Temple and Schur bounds for V₅ as a strip of 3 edge-sharing triangles

All 5 sites are V⁴⁺ (s = 1/2). H = Σ J Sᵢ·Sⱼ over 7 bonds (model values, cm⁻¹):
J = 40 on 1–3, 2–3, 2–4, 3–4, 3–5, 4–5
J = 36 on 1–2
Bound E(S), the lowest energy of total spin S, and find the ground state's spin.

Bounds are rounded outwards (lower ones down, upper ones up), and the terms of Schur's sum are rounded up. Errors and differences come from the printed numbers.

With S(…) summing spins, H is H₀ = 40 S(2,5)·S₄ + 40 S(1,2,4,5)·S₃ plus V = 36 S₁·S₂. If S(2,5), S(2,4,5) and S(1,2,4,5) have spins a, b and c, H₀ has Kambe's levels ε = −20 a(a+1) + 20 b(b+1) − 20 c(c+1) + 20 S(S+1) − 30. Also 36 S₁·S₂ ≥ −36×(1/2)×(1/2 + 1) = −27.

By Weyl, a sector's nth level is at least its nth ε − 27; ρ is this bound for n = 2. Its first Kambe state has ⟨H⟩ = η ≥ E, where each bond of V adds J × projection factors × the dot product of the groups it joins. V's squared elements w to other states follow from 6j symbols, and only nonzero ones are listed. Temple gives E ≥ η − Σw/(ρ − η) if η < ρ. The Schur complement gives E ≥ L if L < ρ and Σ w/(ε − 27 − L) ≤ η − L.

S = 1/2, 5 multiplets: (a, b, c) = (1, 1/2, 1) at ε = −80, (1, 1/2, 0) at −40, (0, 1/2, 1) at −40, (1, 3/2, 1) at −20, …
  η = −80 + 36×(2/3)×(1/4) = −74, and ρ = −67.
  To (0, 1/2, 1) at −40: w = 36²×1/48 = 27
  To (1, 3/2, 1) at −20: w = 36²×1/18 = 72
  Temple: E ≥ −74 − 99/7 ≥ −88.15.
  Schur: L = −78.61 works, as 27/11.61 + 72/31.61 ≤ 2.326 + 2.278 = 4.604 ≤ 4.61.

S = 3/2, 4 multiplets: (a, b, c) = (1, 3/2, 2) at ε = −40, (1, 1/2, 1) at −20, (0, 1/2, 1) at 20, (1, 3/2, 1) at 40.
  η = −40 + 36×(1/3)×(3/4) = −31, and ρ = −47.
  Every w vanishes, so η is a level, but only E ≥ ρ follows.

Diagonalization certifies −77.7040 ≤ E(1/2) ≤ −77.7039. Errors from that upper end, relative to η − E ≈ −74 + 77.7039 = 3.7039, with Schur and Ritz keeping the lowest Kambe states exactly:
  Weyl: ≥ −107 (791%)
  Temple: ≥ −88.15 (282%)
  1 state: ≥ −78.61 (24%), ≤ −74 (100%)
  3 states: ≥ −78.85 (31%), ≤ −74.77 (79%)
  4 states: ≥ −77.7040 (<0.01%), ≤ −77.7039 (<0.01%)
Schur's bound holds at every size, but need not rise with it.

For other spins Weyl gives E(5/2) ≥ 33 from (1, 3/2, 2). So S = 1/2 is lowest, by between −47 + 77.7039 = 30.7039 and −31 + 77.704 = 46.704 cm⁻¹.